Lower bounds from smaller clusters, for charges (+2, +2, −1, −3) of masses (3, 3, 1.5, 1)

Four point charges move in continuous three-dimensional space, with H = Σ pᵢ²/2mᵢ + Σᵢ<ⱼ qᵢqⱼ/rᵢⱼ and ħ = 1. Particles 1 to 4 have charges +2, +2, −1, −3 and masses 3, 3, 1.5, 1. E is the bottom of the spectrum, at zero total momentum, with identical particles symmetric in space. Labels such as 13 name groups of particles. Bound E by splitting H.

Bounds are rounded outwards (lower ones down, upper ones up). Gaps, and percentages of them, come from the printed numbers.

If H is split into pieces, E is at least the sum of their ground energies. An attraction −g/r with kinetic energy νk²/2, where the momentum k is conjugate to the separation, has the ground energy −g²/(2ν). An isolated pair has ν = 1/mᵢ + 1/mⱼ:
attracting pairs | g | ν | energy alone
13, 23 | 2 | 1 | −2
14, 24 | 6 | 4/3 | −13.5

Drop the repulsions (12, 34) and divide each particle's kinetic energy equally among its attractions. Rounded down, the pairs get ν₁₃ = ν₂₃ = 0.5; ν₁₄ = ν₂₄ = 2/3, so E ≥ −½[2 × 4/0.5 + 2 × 36/(2/3)] = −62.000. Better, particle 1 gives all to 14; 2 gives all to 24; 3 gives 0.5 to 13 and 0.5 to 23; 4 gives 0.5 to 14 and 0.5 to 24. Then ν₁₃ = ν₂₃ = 1/3; ν₁₄ = ν₂₄ = 5/6, and E ≥ −½[2 × 4/(1/3) + 2 × 36/(5/6)] = −55.200.

At zero total momentum p₁ can be eliminated, and any combination Σcₙpₙ with cⱼ − cᵢ = 1 (and c₁ = 0) is conjugate to the separation of i and j. A semidefinite program picks
k₁₃ = 0.243p₂ + p₃ + 0.159p₄, ν₁₃ = 0.529
k₁₄ = 0.529p₂ + 0.348p₃ + p₄, ν₁₄ = 1.076
k₂₃ = −0.243p₂ + 0.757p₃ − 0.083p₄, ν₂₃ = 0.529
k₂₄ = −0.529p₂ − 0.182p₃ + 0.471p₄, ν₂₄ = 1.076
To three decimals, Σνk² is 0.665p₂² + 0.998p₃² + 1.332p₄² + 0.666p₂·p₃ + 0.664p₂·p₄ + 0.666p₃·p₄, and twice the kinetic energy is 0.667p₂² + p₃² + 1.333p₄² + 0.667p₂·p₃ + 0.667p₂·p₄ + 0.667p₃·p₄. Unrounded, the latter minus the former is positive semidefinite. So E ≥ −½[2 × 4/0.529 + 2 × 36/1.076] ≥ −41.019.

A triple can also keep part of a repulsion. Each takes a positive part of the kinetic form, which fixes its three ν (rounded here, with their shares of the isolated values; the rest of each is spent in triples that lack that pair). Its energy is at least inf (hφ)/φ for its Hamiltonian h and any φ > 0 (Barta). Here log φ is a polynomial of 255 terms in compactified distances, and Bernstein expansions verify the infimum. With optimized shares:
134 (and likewise 234): potential −2/r₁₃ − 1.08/r₁₄ + 1.5/r₃₄, with ν₁₃ = 0.6873 (69%), ν₁₄ = 0.2414 (18%), ν₃₄ = 0.2713 (16%). Its pair 13 alone would have −2.910, and the triple is above −2.9281.
124: potential −4.92/r₁₄ − 4.92/r₂₄ + 4/r₁₂, with ν₁₄ = 1.084 (81%), ν₂₄ = 1.084 (81%), ν₁₂ = 0.289 (43%). Its pair 14 alone would have −11.17, and the triple is above −14.0107.
No attraction goes to 123. So E ≥ −2 × 2.9281 − 14.0107 ≥ −19.867.

From above, 200 correlated Gaussians give E ≤ −19.050, in ball arithmetic. Relative to that energy:
pieces | E ≥ | gap | seconds
pairs, equal shares | −62.000 | 225% | –
pairs, tuned shares | −55.200 | 190% | –
pairs, mixed momenta | −41.019 | 115% | 0.02
triples | −19.867 | 4.3% | 65
Thus −19.867 ≤ E ≤ −19.050, from the row for triples. Triples close 96% of the gap that pairs leave.

The rest is uncertified. The triples' own trial energies add up to −19.774, so up to about 11% of their gap comes from bounding them, and the rest from the splitting. With the repulsions dropped, the best triples would give about −39.6. In the Gaussian state the repulsion is 9.28 (12) and 3.72 (34), or 59% of the pairs' gap of 21.969. Each triple's mean in that state exceeds its bound. The last column is the loss, relative to |E|, of the best splitting without that triple and its copies.
triple | mean | excess, over all copies | loss without it
134 (×2) | −2.6280 | 0.6002 | 28%
124 | −13.7944 | 0.2163 | 68%

The relaxations' optimal ⟨1/r⟩, beside the Gaussian state's:
pairs | coupling | pairs' optimum | triples' optimum | Gaussians
12 | +4 | dropped | 2.2 | 2.32
13, 23 | −2 | 3.78 | 1.8 | 1.38
14, 24 | −6 | 5.58 | 3.7 | 3.80
34 | +3 | dropped | 1.3 | 1.24